Handy–Bessis bounds for the potential 0.6x⁶ − 0.75x⁴ on −2 < x < 2

A particle is held in −2 < x < 2 by hard walls, where ψ = 0. It has H = p² + V, with V = 0.6x⁶ − 0.75x⁴ and ħ = 2m = 1. V has local minima of −0.174 at x ≈ ±0.913; a local maximum of 0 at x = 0. Bound the lowest level, E₀.

Bounds, including derived ones, are rounded outwards (lower ones down, upper ones up). Widths and widening factors come from the printed numbers.

The lowest state has no node, so μₜ = ∫xᵗψ dx are the moments of a positive measure. For a test function h, (H − E)h = R with
  R = −h″ + (0.6x⁶ − 0.75x⁴ − E)h.
At E = E₀, ∫Rψ dx = −σh(−2) − σh(2), where σ = |ψ′| at x = 2. Taking h = xᵗ for even t gives
  0.6μₜ₊₆ − 0.75μₜ₊₄ − Eμₜ − t(t − 1)μₜ₋₂ + 2σ·2ᵗ = 0
With μ₀ = 1, in terms of E, μ₂, μ₄ and μ₆,
  σ = 0.5E + 0.375μ₄ − 0.3μ₆
  μ₈ = (40 − 80E + 20Eμ₂ − 60μ₄ + 63μ₆)/12
  μ₁₀ = (200 − 1680E + 960μ₂ + 100Eμ₂ − 1260μ₄ + 80Eμ₄ + 1083μ₆)/48
  μ₁₂ = (1000 − 28880E + 4800μ₂ + 500Eμ₂ − 12060μ₄ + 400Eμ₄ + 17703μ₆ + 320Eμ₆)/192
  μ₁₄ = (15000 − 1403440E − 25600E² + 72000μ₂ + 7500Eμ₂ + 6400E²μ₂ − 918180μ₄ − 13200Eμ₄ + 1070409μ₆ + 24960Eμ₆)/2304

Their Hankel matrix must be positive, also when weighted by 4 − x². For instance,
  μ₄μ₈ − μ₆² = (40μ₄ − 80Eμ₄ + 20Eμ₂μ₄ − 60μ₄² + 63μ₄μ₆ − 12μ₆²)/12 ≥ 0
Where that fails, some h has R > 0 and is not negative at a wall, which the integral above forbids at E₀. At E = 0.3,
  h = −x² + 4.5
  h″ = −2
  R = −0.6x⁸ + 3.45x⁶ − 3.375x⁴ + 0.3x² + 0.65
R is positive for −2 < x < 2, with minimum 0.24 at x ≈ ±0.860. As h > 0 too, the local energy E + R/h exceeds E, and E₀ > 0.3 (Barta).
At E = 0.7,
  h = −x¹⁰ + 7x⁸ − 7x⁶ + 4x⁴ − 330x² + 937
  h″ = −90x⁸ + 392x⁶ − 210x⁴ + 48x² − 660
  R = −0.6x¹⁶ + 4.95x¹⁴ − 9.45x¹² + 8.35x¹⁰ − 115.9x⁸ + 422.6x⁶ − 495.55x⁴ + 183x² + 4.1
R is positive for −2 < x < 2, with minimum 1.2 at x ≈ ±0.974. Also h > 0, so E₀ > 0.7.
At E = 1,
  h = −x⁴ + 9x² − 19
  h″ = −12x² + 18
  R = −0.6x¹⁰ + 6.15x⁸ − 18.15x⁶ + 15.25x⁴ + 3x² + 1
R is positive for −2 < x < 2, with minimum 1.0 at x = 0. Here h(2) = 1, and h changes sign at x ≈ ±1.84. Kept only where h < 0, so that hR < 0, the test function is a trial state of energy below E, so E₀ < 1.
At E = 0.78,
  h = x¹⁰ − 6x⁸ − 7x⁶ + 730x² − 1950
  h″ = 90x⁸ − 336x⁶ − 210x⁴ + 1460
  R = 0.6x¹⁶ − 4.35x¹⁴ + 0.3x¹² + 4.47x¹⁰ + 352.68x⁸ − 1376.04x⁶ + 1672.5x⁴ − 569.4x² + 61
R is positive for −2 < x < 2, with minimum 2.8 at x ≈ ±0.480. Here h(2) = 10, and h changes sign at x ≈ ±1.98, so E₀ < 0.78.
The table has the best bounds found as more moments are used, each with an exactly checked h. Diagonalization guides the search for E. The interval's width is relative to the first excitation energy, E₁ − E₀ ≈ 2.27.

moments up to | largest parity block | E₀ | width | seconds
x⁶ | 2 | ≥ −0.2 | — | 0.04
x⁸ | 3 | ≥ 0.44 | — | 0.04
x¹⁰ | 3 | [0.45, 0.93] | 0.21 | 0.05
x¹² | 4 | [0.60, 0.82] | 0.097 | 0.05
x¹⁴ | 4 | [0.63, 0.81] | 0.079 | 0.06
x¹⁶ | 5 | [0.712, 0.770] | 0.026 | 0.06
x²⁰ | 6 | [0.7307, 0.7344] | 0.0016 | 0.07
x²⁴ | 7 | [0.73284, 0.73304] | 8.8×10⁻⁵ | 0.09
x²⁸ | 8 | [0.7329262, 0.7329344] | 3.6×10⁻⁶ | 0.1
x³² | 9 | [0.73293065, 0.73293082] | 7.5×10⁻⁸ | 0.1

With moments up to x¹²: leaving out the matrix weighted by 4 − x² widens the interval to [0.60, 1.00], by a factor of 1.8. Leaving out the sign of σ widens the interval to [0.48, 0.82], by a factor of 1.5.

Let E* be the lowest level for odd states. With test functions x h, and now μₜ = ∫xᵗ x ψ dx and σ = x |ψ′| at x = 2,
  R = −h″ − 2x⁻¹h′ + (0.6x⁶ − 0.75x⁴ − E)h
  0.6μₜ₊₆ − 0.75μₜ₊₄ − Eμₜ − t(t + 1)μₜ₋₂ + 2σ·2ᵗ = 0
  σ = 0.5E + 0.375μ₄ − 0.3μ₆
  μ₈ = (120 − 80E + 20Eμ₂ − 60μ₄ + 63μ₆)/12
  μ₁₀ = (600 − 1680E + 1600μ₂ + 100Eμ₂ − 1260μ₄ + 80Eμ₄ + 1083μ₆)/48
At E = 2.9,
  h = −x⁸ + 6.6x⁶ + 20x⁴ − 250x² + 514
  h′ = −8x⁷ + 39.6x⁵ + 80x³ − 500x
  h″ = −56x⁶ + 198x⁴ + 240x² − 500
  R = −0.6x¹⁴ + 4.71x¹² + 7.05x¹⁰ − 162.1x⁸ + 548.76x⁶ − 720.7x⁴ + 325x² + 9.4
R is positive for −2 < x < 2, with minimum 1.6 at x ≈ ±1.16. Also h > 0, so E* > 2.9.
At E = 3.1,
  h = x⁸ − 7x⁶ − 20x⁴ + 261x² − 531
  h′ = 8x⁷ − 42x⁵ − 80x³ + 522x
  h″ = 56x⁶ − 210x⁴ − 240x² + 522
  R = 0.6x¹⁴ − 4.95x¹² − 6.75x¹⁰ + 168.5x⁸ − 564.65x⁶ + 754.25x⁴ − 409.1x² + 80.1
R is positive for −2 < x < 2, with minimum 1.7 at x ≈ ±1.41. Here h(2) = 1, and h changes sign just inside the walls, so E* < 3.1.
Moments up to x³² put E* in [3.00109262, 3.00109275], and E* − E₀ in [2.2681618, 2.2681621].